Interpolating in the repulsion: masses 3/2, 1 and ∞ and charges −1, −1.1 and 1.05

In the 3D continuum (ħ = 1), three particles with masses 3/2, 1 and ∞ and charges −1, −1.1 and 1.05 have
H = p₁²/3 + p₂²/2 + 1.1/r₁₂ − 1.05/r₁₃ − 1.155/r₂₃.
E is the bottom of the spectrum, with particle 3 fixed.

Final and intermediate bounds are rounded outwards (lower ones down, upper ones up), with their coefficients rounded in the safe direction. Gaps come from the printed bounds.

1. Bazley's bound. Without 1.1/r₁₂ the ground state is exp(−1.575r₁₃ − 1.155r₂₃), at −0.826875 − 0.6670125 = −1.4938875, and the next level is 0.500259375 higher. That alone gives E ≥ −1.4939. The bare ground state has ⟨r₁₂⟩ = 3/3.15 + 3/2.31 − (3·1.575² + 7·1.575·1.155 + 3·1.155²)/(2·2.73³) ≤ 1.657, so by Cauchy–Schwarz 1.1/r₁₂ is at least 1.1/1.657 times its projector. That lifts this one state and leaves the next level where it is.
E ≥ −1.4938875 + min(1.1/1.657, 0.500259375) ≥ −0.9937. Let E(c) be the energy with c/r₁₂ as the repulsion. The same value −0.993628125 already bounds E(0.829), since 0.500259375·1.657 ≤ 0.829, so the rest of the repulsion has gone unused.

2. A coupling at which nothing binds. Below the threshold, the deeper atom's energy, E(c) would be an eigenvalue (HVZ theorem), with an eigenfunction ψ. Following Lieb, take the inner product of its equation with r₁₃ψ. The p₁² term is positive by Hardy's inequality, particle 2's atom minus E(c) is positive, and particle 1's attraction gives minus its coupling. Adding the same for r₂₃ψ, c⟨(r₁₃ + r₂₃)/r₁₂⟩ is less than the sum of the attractive couplings, and it is at least c by the triangle inequality. At c = 1.05 + 1.155 = 2.205 no eigenvalue can lie below the threshold, so E(2.205) = −0.826875.

3. Chords. E(c) is an infimum of linear functions, so it lies above its chords. More is true: after the best dilation a state has √(−⟨H⟩) = (net attraction)/(2√(kinetic energy)), which is linear in c, so their supremum √(−E) is convex and lies below its chords.
On the chord from c = 0 to 2.205, E = E(1.1) gives the far end the weight 1.1/2.205 = 220/441:
E ≥ −(221/441)·1.4938875 − (220/441)·0.826875 ≥ −1.1612,
E ≥ −((221/441)·√1.4938875 + (220/441)·√0.826875)² ≥ −1.1367.
On the chord from c = 0.829 to 2.205, E = E(1.1) gives the far end the weight (1.1 − 0.829)/(2.205 − 0.829) = 271/1376:
E ≥ −(1105/1376)·0.993628125 − (271/1376)·0.826875 ≥ −0.9608,
E ≥ −((1105/1376)·√0.993628125 + (271/1376)·√0.826875)² ≥ −0.9596.

4. A trial state. Any state's mean energy bounds E from above. Put r₁₂ = x + y, r₁₃ = x + z, r₂₃ = y + z, with volume r₁₂r₁₃r₂₃ dx dy dz. For the weight exp(−αx − βy − γz), let Π = αβγ. In units of 1/Π³, the overlap (the integral of 1) is 2(α + β + γ)(αβ + αγ + βγ) − 4Π, and the integral of 1/r₁₂ is 2α²β² + (α + β + γ)Π. By parts, ψ = e^(−F) has ⟨p²⟩ = ⟨∇²F⟩/2. Between two exponentials with exponents a, b and a′, b′ at a particle, its p² gives (a + b)(a′ + b′) − (ab′ + a′b)(1 − cos θ), with θ the angle there, and the integral of 1 − cos θ₁ is 4α²(β + γ). Take ψ = φ + χ/2, with φ = exp(3r₁₂ − 8r₁₃ − 8r₂₃) and χ = exp(−9r₁₃ − r₂₃).
φ² has (α, β, γ) = (10, 10, 32), Π = 3200 and overlap 2·52·740 − 4·3200 = 64160. 1/r₁₂ gives 2·100² + 166400 = 186400, 1/r₁₃ gives 2·320² + 166400 = 371200 and 1/r₂₃ gives 2·320² + 166400 = 371200.
Then p₁² gives −3·186400 + 8·371200 = 2410400 and p₂² gives −3·186400 + 8·371200 = 2410400. The kinetic energy is (1/3)·2410400 + (1/2)·2410400 = 6026000/3 and the net attraction is −1.1·186400 + 1.05·371200 + 1.155·371200 = 613456.
φχ has (α, β, γ) = (14, 6, 26), Π = 2184 and overlap 2·46·604 − 4·2184 = 46832. 1/r₁₂ gives 2·84² + 100464 = 114576, 1/r₁₃ gives 2·364² + 100464 = 365456 and 1/r₂₃ gives 2·156² + 100464 = 149136. The three 1 − cos θ give 25088, 5760 and 54080.
Then p₁² gives 45·46832 + 27·25088 = 2784816 and p₂² gives 5·46832 + 3·5760 = 251440. The kinetic energy is (1/3)·2784816 + (1/2)·251440 = 1053992 and the net attraction is −1.1·114576 + 1.05·365456 + 1.155·149136 = 429947.28.
χ² has (α, β, γ) = (18, 2, 20), Π = 720 and overlap 2·40·436 − 4·720 = 32000. 1/r₁₂ gives 2·36² + 28800 = 31392, 1/r₁₃ gives 2·360² + 28800 = 288000 and 1/r₂₃ gives 2·40² + 28800 = 32000.
Then p₁² gives 9·288000 = 2592000 and p₂² gives 32000. The kinetic energy is (1/3)·2592000 + (1/2)·32000 = 880000 and the net attraction is −1.1·31392 + 1.05·288000 + 1.155·32000 = 304828.8.
Relative to φ², the other two have the weights (400/273)³ ≈ 3.145517 and (1/4)·(40/9)³ ≈ 21.94787. The sums are about 913803 for the norm, 24638100 for the kinetic energy and 8656210 for the attraction.
Multiplying the exponents by λ gives ⟨H⟩ ≤ 26.963λ² − 9.4727λ. At λ ≈ 0.1757, E ≤ −9.4727²/(4·26.963) ≤ −0.8319.

Result: −0.9596 ≤ E ≤ −0.8319. Relative to the threshold's magnitude, 0.826875, the gaps are 80.1% (no repulsion), 19.6% (Bazley), 39.8% (chord from 0), 36.9% (its square-root form), 15.6% (chord from 0.829) and 15.4% (square-root chord from 0.829). A large basis gives −0.8340 (uncertified), 0.1256 above the lower bound and 0.0021 below the upper. The last particle's binding energy is between 0.00502 and 0.1328.

Second case. Three particles with masses 3/2, 1 and ∞ and charges −1, −1.2 and 1.05 have
H = p₁²/3 + p₂²/2 + 1.2/r₁₂ − 1.05/r₁₃ − 1.26/r₂₃.

1. Bazley's bound. Without 1.2/r₁₂ the ground state is exp(−1.575r₁₃ − 1.26r₂₃), at −0.826875 − 0.7938 = −1.620675, and the next level is 0.59535 higher. That alone gives E ≥ −1.6207. The bare ground state has ⟨r₁₂⟩ = 3/3.15 + 3/2.52 − (3·1.575² + 7·1.575·1.26 + 3·1.26²)/(2·2.835³) ≤ 1.571, so by Cauchy–Schwarz 1.2/r₁₂ is at least 1.2/1.571 times its projector.
E ≥ −1.620675 + min(1.2/1.571, 0.59535) ≥ −1.0254. The same value −1.025325 already bounds E(0.936), since 0.59535·1.571 ≤ 0.936, so the rest of the repulsion has gone unused.

2. A coupling at which nothing binds. At c = 1.05 + 1.26 = 2.31 no eigenvalue can lie below the threshold, so E(2.31) = −0.826875.

3. Chords.
On the chord from c = 0 to 2.31, E = E(1.2) gives the far end the weight 1.2/2.31 = 40/77:
E ≥ −(37/77)·1.620675 − (40/77)·0.826875 ≥ −1.2084,
E ≥ −((37/77)·√1.620675 + (40/77)·√0.826875)² ≥ −1.1753.
On the chord from c = 0.936 to 2.31, E = E(1.2) gives the far end the weight (1.2 − 0.936)/(2.31 − 0.936) = 44/229:
E ≥ −(185/229)·1.025325 − (44/229)·0.826875 ≥ −0.9872,
E ≥ −((185/229)·√1.025325 + (44/229)·√0.826875)² ≥ −0.9856.

4. A trial state. Take ψ = φ + 0.9χ, with φ = exp(r₁₂ − 15r₁₃ − 4r₂₃) and χ = exp(4r₁₂ − 10r₁₃ − 14r₂₃).
φ² has (α, β, γ) = (28, 6, 38), Π = 6384 and overlap 2·72·1460 − 4·6384 = 184704. 1/r₁₂ gives 2·168² + 459648 = 516096, 1/r₁₃ gives 2·1064² + 459648 = 2723840 and 1/r₂₃ gives 2·228² + 459648 = 563616.
Then p₁² gives −516096 + 15·2723840 = 40341504 and p₂² gives −516096 + 4·563616 = 1738368. The kinetic energy is (1/3)·40341504 + (1/2)·1738368 = 14316352 and the net attraction is −1.2·516096 + 1.05·2723840 + 1.26·563616 = 2950872.96.
φχ has (α, β, γ) = (20, 13, 43), Π = 11180 and overlap 2·76·1679 − 4·11180 = 210488. 1/r₁₂ gives 2·260² + 849680 = 984880, 1/r₁₃ gives 2·860² + 849680 = 2328880 and 1/r₂₃ gives 2·559² + 849680 = 1474642. The three 1 − cos θ give 89600, 42588 and 244068.
Then p₁² gives 84·210488 + 70·89600 = 23952992 and p₂² gives 30·210488 + 30·42588 = 7592280. The kinetic energy is (1/3)·23952992 + (1/2)·7592280 = 35341412/3 and the net attraction is −1.2·984880 + 1.05·2328880 + 1.26·1474642 = 3121516.92.
χ² has (α, β, γ) = (12, 20, 48), Π = 11520 and overlap 2·80·1776 − 4·11520 = 238080. 1/r₁₂ gives 2·240² + 921600 = 1036800, 1/r₁₃ gives 2·576² + 921600 = 1585152 and 1/r₂₃ gives 2·960² + 921600 = 2764800.
Then p₁² gives −4·1036800 + 10·1585152 = 11704320 and p₂² gives −4·1036800 + 14·2764800 = 34560000. The kinetic energy is (1/3)·11704320 + (1/2)·34560000 = 21181440 and the net attraction is −1.2·1036800 + 1.05·1585152 + 1.26·2764800 = 3903897.6.
Relative to φ², the other two have the weights 1.8·(1596/2795)³ ≈ 0.3351396 and 0.81·(133/240)³ ≈ 0.1378498. The sums are about 288066 for the norm, 21184300 for the kinetic energy and 4535170 for the attraction.
Multiplying the exponents by λ gives ⟨H⟩ ≤ 73.540λ² − 15.743λ. At λ ≈ 0.1070, E ≤ −15.743²/(4·73.540) ≤ −0.8425.

Result: −0.9856 ≤ E ≤ −0.8425. Relative to the threshold's magnitude, 0.826875, the gaps are 94.1% (no repulsion), 22.1% (Bazley), 44.3% (chord from 0), 40.2% (its square-root form), 17.5% (chord from 0.936) and 17.3% (square-root chord from 0.936). A large basis gives −0.8478 (uncertified). The last particle's binding energy is between 0.0156 and 0.1588.